Landau levels with both Rashba and Dresselhaus coupling

An electron in the continuum plane has H = ½π² + (σ_xπ_y − σ_yπ_x) + ½(σ_xπ_x − σ_yπ_y), with π = p + ½(−y, x) for a field B = 1, Pauli matrices σ and ħ = m = e = 1. With n the Landau index, the parity (−1)ⁿσ_z is conserved. Enclose E, the lowest Landau level of parity +1.

Bounds, including intermediate ones, are rounded outwards (lower ones down, upper ones up). Relative gaps and percentages come from the printed numbers.

The state (n, σ_z) has energy (n + ½). The Rashba term joins (n, ↑) to (n + 1, ↓), with the squared element 2·1·1²(n + 1) = 2(n + 1). The Dresselhaus term joins (n, ↓) to (n + 1, ↑), with ½(n + 1). The sector is a chain with energies aᵢ and bonds bᵢ from i to i + 1:
i | n, spin | aᵢ | bᵢ²
0 | 0, ↑ | 0.5 | 2
1 | 1, ↓ | 1.5 | 1
2 | 2, ↑ | 2.5 | 6
3 | 3, ↓ | 3.5 | 2
4 | 4, ↑ | 4.5 | 10
5 | 5, ↓ | 5.5 | 3
6 | 6, ↑ | 6.5 | 14
7 | 7, ↓ | 7.5 | 4
8 | 8, ↑ | 8.5 | 18
9 | 9, ↓ | 9.5 | 5
10 | 10, ↑ | 10.5 | 22
11 | 11, ↓ | 11.5 | 6

Completing the square on the lowering operator leaves 0.5 − 2 = −1.5 for ↑ and 0.5 − 0.5 = 0 for ↓, so H ≥ −1.5.

Cutting the chain gives upper bounds. For lower bounds, Cauchy–Schwarz trades each bond b of the tail for shifts −w and −b²/w of its two sites. If the tail then stays above ε, there are at most as many levels below ε as negative pivots dᵢ = aᵢ − ε − bᵢ²/dᵢ₊₁.

Keep 5 sites, with w alternating between 2 and 0.58 from b₄ on. Site 5 becomes 5.5 − 0.58 − 10/2 ≥ −0.080, and site 6 becomes 6.5 − 2 − 3/0.58 ≥ −0.673. Every two sites these rise by 0 and 0.28. At ε = −0.742:
  d₄ = 5.242 − 2 ≈ 3.242
  d₃ = 4.242 − 2/3.242 ≈ 3.6251
  d₂ = 3.242 − 6/3.6251 ≈ 1.5869
  d₁ = 2.242 − 1/1.5869 ≈ 1.6118
  d₀ = 1.242 − 2/1.6118 ≈ 0.0012
With no negative pivots, E ≥ −0.742. The plain cut at ε = −0.728 has
  d₄ = 5.228
  d₃ = 4.228 − 2/5.228 ≈ 3.845445
  d₂ = 3.228 − 6/3.845445 ≈ 1.667712
  d₁ = 2.228 − 1/1.667712 ≈ 1.628376
  d₀ = 1.228 − 2/1.628376 ≈ −0.00022
With one negative pivot, E ≤ −0.728.

Keep 10 sites, with w alternating between 0.55 and 2 from b₉ on. Site 10 becomes 10.5 − 2 − 5/0.55 ≥ −0.59090910, and site 11 becomes 11.5 − 0.55 − 22/2 ≥ −0.05000000. Every two sites these rise by 0.18 and 0. At ε = −0.73885779:
  d₉ = 10.23885779 − 0.55 ≈ 9.68885779
  d₈ = 9.23885779 − 18/9.68885779 ≈ 7.381053662
  d₇ = 8.23885779 − 4/7.381053662 ≈ 7.6969297424
  d₆ = 7.23885779 − 14/7.6969297424 ≈ 5.4199507104
  d₅ = 6.23885779 − 3/5.4199507104 ≈ 5.6853472213
  d₄ = 5.23885779 − 10/5.6853472213 ≈ 3.47995026672
  d₃ = 4.23885779 − 2/3.47995026672 ≈ 3.66413693289
  d₂ = 3.23885779 − 6/3.66413693289 ≈ 1.60136440209
  d₁ = 2.23885779 − 1/1.60136440209 ≈ 1.61439030546
  d₀ = 1.23885779 − 2/1.61439030546 ≈ 0.0000000037
With no negative pivots, E ≥ −0.73885779. The plain cut at ε = −0.73885725 has
  d₉ = 10.23885725
  d₈ = 9.23885725 − 18/10.2388573 ≈ 7.4808486
  d₇ = 8.23885725 − 4/7.4808486 ≈ 7.70415855
  d₆ = 7.23885725 − 14/7.70415855 ≈ 5.42165685
  d₅ = 6.23885725 − 3/5.42165685 ≈ 5.6855208654
  d₄ = 5.23885725 − 10/5.6855208654 ≈ 3.4800034463
  d₃ = 4.23885725 − 2/3.4800034463 ≈ 3.66414517547
  d₂ = 3.23885725 − 6/3.66414517547 ≈ 1.60136754567
  d₁ = 2.23885725 − 1/1.60136754567 ≈ 1.61439099133
  d₀ = 1.23885725 − 2/1.61439099133 ≈ −0.0000000099
With one negative pivot, E ≤ −0.73885725.

In exact arithmetic, with gaps relative to the cyclotron energy 1:
sites | first w | lower | upper | relative gap | seconds
1 | 2 | −1.6 | 0.6 | 2.2 | 0.03
2 | 0.77 | −0.81 | −0.49 | 0.32 | 0.03
3 | 2 | −0.81 | −0.61 | 0.20 | 0.03
4 | 0.62 | −0.742 | −0.711 | 0.031 | 0.03
5 | 2 | −0.742 | −0.728 | 0.014 | 0.04
6 | 0.58 | −0.7390 | −0.7373 | 0.0017 | 0.04
8 | 0.56 | −0.738860 | −0.738821 | 3.9e-5 | 0.04
10 | 0.55 | −0.73885779 | −0.73885725 | 5.4e-7 | 0.04
12 | 0.54 | −0.7388577721 | −0.7388577671 | 5.0e-9 | 0.03

The eigenstate's weights on sites 0 to 9 are about 0.44840, 0.34409, 0.13418, 0.05997, 0.00990, 0.00306, 3.1e-4, 7.4e-5, 5.4e-6 and 1.0e-6 (uncertified). They give ⟨σ_z⟩ ≈ 0.186. Second-order perturbation theory from site 0 gives 0.5 − 2/1 ≈ −1.500, which is below the best lower bound by 76% of 1.

The first three levels of each parity:
parity | level | lower | upper
+1 | 1 | −0.73886 | −0.73885
+1 | 2 | 0.18344 | 0.18345
+1 | 3 | 1.37621 | 1.37622
−1 | 1 | −0.59299 | −0.59298
−1 | 2 | 0.43213 | 0.43214
−1 | 3 | 1.01320 | 1.01321
The ground level has parity +1, and the first gap lies between 0.14586 and 0.14588.